The first gap of a non-separable two-dimensional optical lattice, without searching the zone

An atom in the infinite continuum has H = −(∂x² + 0.75∂y²) + V, of period 2π in each coordinate, with

V = −0.6 C₁ − 0.6 C₂ + 0.8 C₃ − 0.4 C₄
C₁ = cos x
C₂ = cos y
C₃ = cos x cos 2y
C₄ = cos 2x cos 2y

All quantities are dimensionless, and Eₙ(k) is the nth Bloch level. Bound Δ = min E₂(k) − max E₁(k).

Bounds are rounded outwards (lower ones down, upper ones up). Percentages and bounds on Δ come from the printed numbers.

First compare with separable potentials. For factors in [−1, 1], a product falls short of 1 by at most the sum of their shortfalls, and is at most the mean of their squares. Both bounds are exact at the origin:

−1 + cos x + cos 2y ≤ C₃ ≤ 1/2 + (1/4) cos 2x + (1/4) cos 4y
−1 + cos 2x + cos 2y ≤ C₄ ≤ 1/2 + (1/4) cos 4x + (1/4) cos 4y
V ≥ V₋ = −1 + 0.2 cos x − 0.1 cos 4x − 0.6 cos y + 0.8 cos 2y − 0.1 cos 4y
V ≤ V₊ = 0.8 − 0.6 cos x − 0.2 cos 2x − 0.6 cos y − 0.4 cos 2y + 0.2 cos 4y

Their bands are sums of one-dimensional bands, whose edges are periodic or antiperiodic levels. Leaving out the constants:

axis | V₋: band 1 starts above | V₋: band 2 starts above | V₊: band 1 ends below
x | −0.020 | 0.344 | −0.121
y | −0.209 | 0.144 | −0.254

So E₁ ≤ 0.8 − 0.121 − 0.254 = 0.425 and, exciting along y, E₂ ≥ −1 − 0.02 + 0.144 = −0.876. These bounds overlap, so they don't decide whether there is a gap.

Next put walls at x, y = ±π. Every Bloch state is allowed by free (Neumann) walls, and every state within hard (Dirichlet) walls obeys any Bloch condition. So at all k, E₂ is at least the second free level N₂, and E₁ at most the first hard level D₁. The box's states separate by parity. Term by term V ≥ −(0.6×1 + 0.6×1 + 0.8×1 + 0.4×1) = −2.4, and subdividing the cell proves V ≥ v = −1.21.

The factor cosⁿ(x/2) vanishes on the walls, and has ⟨−∂x²⟩ = n²/(8n − 4) and ⟨cos hx⟩ = n!²/[(n − h)!(n + h)!]. The product with n = 2 and 1 has kinetic energy 1/3 + 3/16, and ⟨C₁⟩ = 2/3, ⟨C₂⟩ = 1/2, ⟨C₃⟩ = 0 and ⟨C₄⟩ = 0. So D₁ ≤ −0.179.

N₂ is the least of the second all-even free level and the other parities' lowest ones. To see how one is bounded, take the lowest that is odd only in y.

function | kinetic energy t | mean square
f₁ = sin(y/2) | 0.1875 | 1/2
f₂ = cos x sin(y/2) | 1.1875 | 1/4
f₃ = sin(3y/2) | 1.6875 | 1/2
f₄ = cos x sin(3y/2) | 2.6875 | 1/4
f₅ = cos 2x sin(y/2) | 4.1875 | 1/4
f₆ = sin(5y/2) | 4.6875 | 1/2
f₇ = cos 2x sin(3y/2) | 5.6875 | 1/4
f₈ = cos x sin(5y/2) | 5.6875 | 1/4
f₉ = cos 2x sin(5y/2) | 8.6875 | 1/4
f₁₀ = cos 3x sin(3y/2) | 10.6875 | 1/4
f₁₁ = cos 3x sin(5y/2) | 13.6875 | 1/4

C₁f₁ = f₂
C₂f₁ = −(1/2) f₁ + (1/2) f₃
C₃f₁ = −(1/2) f₄ + (1/2) f₈
C₄f₁ = −(1/2) f₇ + (1/2) f₉
Vf₁ = 0.3 f₁ − 0.6 f₂ − 0.3 f₃ − 0.4 f₄ + 0.2 f₇ + 0.4 f₈ − 0.2 f₉
C₁f₂ = (1/2) f₁ + (1/2) f₅
C₂f₂ = −(1/2) f₂ + (1/2) f₄
C₃f₂ = −(1/4) f₃ + (1/4) f₆ − (1/4) f₇ + (1/4) f₉
C₄f₂ = −(1/4) f₄ + (1/4) f₈ − (1/4) f₁₀ + (1/4) f₁₁
Vf₂ = −0.3 f₁ + 0.3 f₂ − 0.2 f₃ − 0.2 f₄ − 0.3 f₅ + 0.2 f₆ − 0.2 f₇ − 0.1 f₈ + 0.2 f₉ + 0.1 f₁₀ − 0.1 f₁₁

Orthogonal to f₁ and f₂, H ≥ t + v ≥ 1.6875 − 1.21 = 0.4775. So E = −0.05 is a lower bound if the Schur complement of H − E on f₁ and f₂ is nonnegative. Each other function lowers that by at most the product of its couplings over t + v − E, which leaves 1/2 × [[a, b], [b, c]], with
a = 0.5375 − 0.09/0.5275 − 0.08/1.5275 − 0.1/4.5275 − 0.02/7.5275 ≥ 0.289
c = 0.76875 − 0.04/0.5275 − 0.02/1.5275 − 0.045/3.0275 − 0.04/3.5275 − 0.025/4.5275 − 0.02/7.5275 − 0.005/9.5275 − 0.005/12.5275 ≥ 0.644
|b| = |−0.3 − 0.06/0.5275 − 0.04/1.5275 + 0.04/4.5275 + 0.02/7.5275| ≤ 0.429
As a > 0 and ac ≥ b², this level is at least −0.05. That is above the −0.876 from V₋.

In large bases of sines and cosines, Ritz's method and a Schur complement, with V ≥ −1.21 on the omitted functions, give:

walls | first function | its energy | lowest level | second level
free | 1 | 0 | [−0.350, −0.349] | [0.696, 0.697]
free | sin(y/2) | 0.4875 | [0.14645, 0.14646] | –
free | sin(x/2) | 0.55 | [0.219, 0.220] | –
free | sin(x/2) sin(y/2) | 1.0375 | [0.899, 0.900] | –
hard | cos(x/2) cos(y/2) | −0.1625 | [−0.21705, −0.21704] | –

So N₂ ≥ 0.14645, from the sin(y/2) level, D₁ ≤ −0.21704, and Δ ≥ 0.36349. Conversely, E₂ ≤ 0.14646 at k = (0, 1/2) and E₁ ≥ −0.21705 at (1/2, 1/2), so Δ ≤ 0.36351. Reflected in the walls, a box's states are Bloch states, and here the walls lose nothing within the precision. Smaller bases, with at least one function for each level, fall short of that upper bound on Δ as follows.

kinetic energy up to | free functions | N₂ ≥ | D₁ ≤ | Δ ≥ | relative shortfall | time
1 | 7 | −0.32 | −0.16 | −0.16 | 144% | 15 ms
2.5 | 13 | 0.076 | −0.205 | 0.281 | 23% | 31 ms
5 | 24 | 0.1449 | −0.2137 | 0.3586 | 1.4% | 11 ms
10 | 44 | 0.14636 | −0.21653 | 0.36289 | 0.17% | 16 ms
20 | 82 | 0.14645 | −0.21704 | 0.36349 | 0.0055% | 24 ms

Moving one pair of walls to 0 and 2π gives N₂ ≥ −0.264 and D₁ ≤ 0.246 for x; N₂ ≥ −0.307 and D₁ ≤ 0.198 for y. Each of these fails to separate the bands.